Young-diagram inequalities for an SU(3) strip with three sites, one triangle and one square per cell

For each n ∈ ℤ, the sites aₙ, bₙ and cₙ have three states (colours), P swaps two sites, and

H = Σₙ [2 [P(aₙ, bₙ) + P(bₙ, aₙ₊₁)] + 3 [P(aₙ, cₙ) + P(cₙ, aₙ₊₁) + P(bₙ, bₙ₊₁)]].

Bound the ground-state energy per cell, e, in exact rationals.

Bounds and percentage ranges are rounded outwards (lower ends down, upper ends up), but values after ≈ are rounded to the nearest. The gap and percentages come from the printed bounds.

Averaged over n, let x = ⟨P(aₙ, bₙ) + P(bₙ, aₙ₊₁)⟩/2, y = ⟨P(aₙ, cₙ) + P(cₙ, aₙ₊₁)⟩/2 and z = ⟨P(bₙ, bₙ₊₁)⟩, so that e = 4x + 6y + 3z. A block here is two groups of sites, with one coupling inside each and one between them. The sum P(A) of all swaps in a group equals Σ(column − row) over the boxes of its Young diagram, which has at most three rows and is written by row lengths. The swaps across are P(A; B) = P(A ∪ B) − P(A) − P(B), and α⊗β → γ gives the diagrams of A, B and A ∪ B. A block's lowest level, averaged over its images under the lattice's symmetries, is a linear inequality on the means, and a linear program combines these.

Single bonds give x ≥ −1, y ≥ −1 and z ≥ −1, so e ≥ −4 − 6 − 3 = −13. Such blocks of three gain nothing in x, y and z alone.

Blocks of four sites:
- P(a₁, a₂; b₁, c₁) is least for [11]⊗[2] → [211], at −2 + 1 − 1 = −2, tied with [2]⊗[11] → [211] and [2]⊗[2] → [22], so x + y ≥ −1 (the last optimum had −2).
Then e = 4(x + y) + 2y + 3z ≥ −4 − 2 − 3 = −9. An optimal point is x = 0, y = −1, z = −1. Such blocks of five or six gain nothing in x, y and z alone.

Bring in the uncoupled p = ⟨P(aₙ, aₙ₊₁)⟩, which must cancel in the end:
- P(a₁, b₁, c₁, b₂, c₂; a₂) is least for [32]⊗[1] → [321], at 0 − 2 = −2, tied with [41]⊗[1] → [411], so 2x + 2y + p ≥ −2.
- P(a₁, b₁, c₁, c₂, a₃; a₂) is least for [32]⊗[1] → [321], at 0 − 2 = −2, tied with [41]⊗[1] → [411], so x + 2y + 2p ≥ −2.
- P(b₁, a₂, a₃, b₃; b₂) is least for [22]⊗[1] → [221], at −2 − 0 = −2, tied with [31]⊗[1] → [311], so x + z ≥ −1.
- 2P(a₁, a₂; c₁) − P(a₁, a₂) is least for [11]⊗[1] → [111], at 2(−3 + 1) − (−1) = −3, tied with [2]⊗[1] → [21], so 4y − p ≥ −3.
Then e = (2/7)(2x + 2y + p) + (3/7)(x + 2y + 2p) + 3(x + z) + (8/7)(4y − p) ≥ −4/7 − 6/7 − 3 − 24/7 = −55/7 ≈ −7.8571. An optimal point is x = −1/7, y = −11/14, z = −6/7, p = −1/7.

All two-group blocks of up to six among seven consecutive sites (ordered a₁, b₁, c₁, a₂, …), with 13 unknowns, stay at −55/7. The uncoupled p was picked with hindsight, by trying subsets of the means in this program's certificate.

From above, take products of antisymmetrized blocks. A swap is −1 inside one, and between blocks its mean is the chance of equal colours. Periods of 1, 2, 3 and 4 cells were searched.
- Single sites, repeated every two cells: give colour 1 to a₁, a₂, colour 2 to b₁, c₁, c₂ and colour 3 to b₂. Then x = 0, y = 0 and z = 0, so e ≤ 0.
- Pairs, repeated every four cells: antisymmetrize b₁b₂ in colours {1, 2}, c₁a₂ in colours {2, 3}, c₂a₃ in colours {1, 3}, b₃b₄ in colours {2, 3}, c₃a₄ in colours {1, 2} and c₄a₅ in colours {1, 3}. Then x = 1/4, y = (−4×1 + 4×1/4)/8 = −3/8 and z = (−2×1 + 2×1/4)/4 = −3/8, so e ≤ −19/8 = −2.375.
- Up to three sites, repeated every two cells: antisymmetrize b₁a₂b₂ in a singlet and c₂a₃c₃ in a singlet. Then x = (2×1/3 − 2×1)/4 = −1/3, y = (2×1/3 − 2×1)/4 = −1/3 and z = (−1 + 1/3)/2 = −1/3, so e ≤ −13/3 ≈ −4.3333.

Numerically, weighted clusters of 9 sites certify e ≥ −6.845 (0.6 s for the best cluster tried), and a matrix-product state of bond dimension 32 certifies e ≤ −6.250 (5 s). The gap between the rational bounds −55/7 and −13/3 is 3.52, about 33% of the best upper bound's depth below the infinite-temperature energy of 13/3. By the numerical bounds, the rational lower bound's own error is 28 to 46% of that gap.

The matrix-product state has x = −0.300, y = −0.600, z = −0.483 and p = 0.393 (uncertified). Its excess over −55/7, which includes its own error, is the sum of each inequality's slack times its multiplier:

inequality | slack | multiplier | product
2x + 2y + p ≥ −2 | 0.593 | 2/7 | 0.169
x + 2y + 2p ≥ −2 | 1.286 | 3/7 | 0.551
x + z ≥ −1 | 0.217 | 3 | 0.651
4y − p ≥ −3 | 0.207 | 8/7 | 0.237

These products, from the rounded means, add up to 1.608.

With coupling J on the y and z bonds, e = 4x + 2Jy + Jz. Keep to coupled pairs. Other blocks then matter too:
- 2P(b₁, b₂; a₂) − P(b₁, b₂) is least for [11]⊗[1] → [111], at 2(−3 + 1) − (−1) = −3, tied with [2]⊗[1] → [21], so 4x − z ≥ −3.

J | optimal x, y, z | e ≥
0 to 4/3 | −4/5, −1/5, −1/5 | −16/5 − (3/5)J
4/3 to 8 | 0, −1, −1 | −3J